Ground-state bootstrap of an anharmonic well in a magnetic field

A spinless particle of unit mass and charge moves in ℝ², with ħ = 1, in a uniform field B = 2 across the plane. H = ½(p − A)² + V, with A = ½B(−y, x) and
  V = −0.5(x² + y²) − 0.1(x² + y²)² + 0.25x²y² + 0.25(x² + y²)³.
Bound the ground energy E₀ on both sides.

Bounds, including those on V and trial energies, are rounded outwards (lower ones down, upper ones up). Widths and growth factors come from the printed numbers.

Expanded,
  H = 0.5p_x² + 0.5p_y² − xp_y + yp_x + 0.25x⁶ + 0.75x⁴y² + 0.75x²y⁴ + 0.25y⁶ − 0.1x⁴ + 0.05x²y² − 0.1y⁴.
Means are averaged over the symmetries (x, y) → (−x, −y); y → −y with complex conjugation; (x, y) → (y, −x). The equations of motion are
  i[H, x] = p_x + y
  i[H, y] = p_y − x
  i[H, p_x] = p_y − 1.5x⁵ − 3x³y² − 1.5xy⁴ + 0.4x³ − 0.1xy²
  i[H, p_y] = −p_x − 1.5x⁴y − 3x²y³ − 1.5y⁵ − 0.1x²y + 0.4y³
and stationarity gives
  O = xp_x: ⟨p_x²⟩ + ⟨xp_y⟩ + ⟨yp_x⟩ − 1.5⟨x⁶⟩ − 3⟨x⁴y²⟩ − 1.5⟨x²y⁴⟩ + 0.4⟨x⁴⟩ − 0.1⟨x²y²⟩ = 0
  O = yp_y: ⟨p_y²⟩ − ⟨xp_y⟩ − ⟨yp_x⟩ − 1.5⟨x⁴y²⟩ − 3⟨x²y⁴⟩ − 1.5⟨y⁶⟩ − 0.1⟨x²y²⟩ + 0.4⟨y⁴⟩ = 0
No operator lowers the ground energy, so ⟨O†[H, O]⟩ ≥ 0:
  O = x − iy: −⟨xp_y⟩ + ⟨yp_x⟩ + ⟨x²⟩ + ⟨y²⟩ + 1 ≥ 0
  O = p_x + ip_y: −⟨p_x²⟩ − ⟨p_y²⟩ + 1.5⟨x⁵p_y⟩ − 1.5⟨x⁴yp_x⟩ + 3⟨x³y²p_y⟩ − 3⟨x²y³p_x⟩ + 1.5⟨xy⁴p_y⟩ − 1.5⟨y⁵p_x⟩ − 0.4⟨x³p_y⟩ − 0.1⟨x²yp_x⟩ + 0.1⟨xy²p_y⟩ + 0.4⟨y³p_x⟩ + 4.5⟨x⁴⟩ + 9⟨x²y²⟩ + 4.5⟨y⁴⟩ − 0.55⟨x²⟩ − 0.55⟨y²⟩ ≥ 0
  O = p_x − ip_y: ⟨p_x²⟩ + ⟨p_y²⟩ − 1.5⟨x⁵p_y⟩ + 1.5⟨x⁴yp_x⟩ − 3⟨x³y²p_y⟩ + 3⟨x²y³p_x⟩ − 1.5⟨xy⁴p_y⟩ + 1.5⟨y⁵p_x⟩ + 0.4⟨x³p_y⟩ + 0.1⟨x²yp_x⟩ − 0.1⟨xy²p_y⟩ − 0.4⟨y³p_x⟩ + 4.5⟨x⁴⟩ + 9⟨x²y²⟩ + 4.5⟨y⁴⟩ − 0.55⟨x²⟩ − 0.55⟨y²⟩ ≥ 0
  O = p_x − ix: −⟨p_x²⟩ + ⟨xp_y⟩ − ⟨yp_x⟩ − 1.5⟨x⁶⟩ − 3⟨x⁴y²⟩ − 1.5⟨x²y⁴⟩ + 4.15⟨x⁴⟩ + 4.4⟨x²y²⟩ + 0.75⟨y⁴⟩ − 0.6⟨x²⟩ + 0.05⟨y²⟩ + 0.5 ≥ 0
  O = p_y − iy: −⟨p_y²⟩ + ⟨xp_y⟩ − ⟨yp_x⟩ − 1.5⟨x⁴y²⟩ − 3⟨x²y⁴⟩ − 1.5⟨y⁶⟩ + 0.75⟨x⁴⟩ + 4.4⟨x²y²⟩ + 4.15⟨y⁴⟩ + 0.05⟨x²⟩ − 0.6⟨y²⟩ + 0.5 ≥ 0
Products of x and p are Weyl-ordered.

The lowest Landau level and V ≥ −0.351, which a sum of squares proves, give E₀ ≥ 0.649. With mixed moments, H equals 0.964 + v†Gv, where the positive pivots of G's Gaussian elimination show that it is a sum of squares:
  v = (p_y, ip_x, iy³, ix²y, x³, iy, x), G = [0.5, −0.336, −0.213, −0.426, 0, −0.399, −0.5; −0.336, 0.5, 0, 0, 0.151, 0.5, 0.565; −0.213, 0, 0.25, 0.375, −0.079, −0.05, 0.093; −0.426, 0, 0.375, 0.75, −0.158, 0.025, 0.187; 0, 0.151, −0.079, −0.158, 0.25, 0.128, −0.05; −0.399, 0.5, −0.05, 0.025, 0.128, 0.639, 0.592; −0.5, 0.565, 0.093, 0.187, −0.05, 0.592, 0.879], pivots ≈ 0.50, 0.27, 0.085, 0.065, 0.17, 0.0018, 0.0012
So E₀ ≥ 0.964.

By themselves, squares O†O with O above weight 3 add nothing, since their leading terms can't cancel. They count in the rows that impose both ⟨O†O⟩ ≥ 0 and ⟨O†[H, O]⟩ ≥ 0. The weights are 1 for x and y and 3 for each momentum. The table has the least and greatest ⟨H⟩ that the constraints allow, for all O up to a weight, from exactly checked semidefinite duals. The width between them is relative to E₀ − min V ≈ 1.40.

constraints | free moments | lower | upper | width | seconds
squares only | 9 | 0.984 | none | — | 0.02
both, weight 3 | 11 | 0.984 | 1.43 | 0.32 | 0.06
both, weight 4 | 18 | 1.024 | 1.106 | 0.059 | 0.1
both, weight 5 | 28 | 1.0443 | 1.0527 | 0.0060 | 0.2
both, weight 6 | 37 | 1.046000 | 1.046128 | 9.1×10⁻⁵ | 0.7
both, weight 7 | 52 | 1.04604759 | 1.04604768 | 6.4×10⁻⁸ | 2

A trial state with 46 oscillator states a mode gives E₀ ≤ 1.04604762. With constraints left out at weight 5, each bound's distance from the opposite end of the best interval, [1.04604759, 1.04604762], grows by the factor in brackets:

restriction | lower | upper
momenta appear in no product | 1.016 (×17) | 1.41 (×55)
no O above weight 3 mixes variables | 1.029 (×9.8) | 1.20 (×23)
⟨O†[H, O]⟩ ≥ 0 only to weight 4, stationarity kept | 1.0443 (×1.0) | 1.085 (×5.9)
⟨O†O⟩ only to weight 4 | 1.030 (×9.2) | 1.098 (×7.8)

With ⟨H⟩ at most the trial state's energy, the constraints bound other means, beside uncertified values.

mean of | certified at weight 5 | an optimum with squares only
L = xp_y − yp_x | [−0.0004, 0.0057] | 0.0036
x² + y² | [0.6577, 0.6645] | 0.67
(x² + y²)² | [0.764, 0.776] | 0.88

The trial states (x + iy)ᵐ exp(−(x² + y²)/4v) have energies
  m = 0: 0.25/v − 0.55v² + 12v³ ≤ 1.108 at v = 0.3
  m = 1: 0.5/v − 1 − 1.65v² + 48v³ ≤ 1.647 at v = 0.25
At B = 0, weight 5 and a trial state put the ground energy in [0.6911, 0.6937], so the diamagnetic shift is in [0.35234, 0.35495]. In other fields, at weight 5:

B | E₀ | ⟨xp_y − yp_x⟩
1 | [0.7840, 0.7894] | [−0.0007, 0.0044]
3 | [1.426, 1.458] | [−0.01, 0.24]
4 | [1.879, 1.909] | [0.0001, 0.58]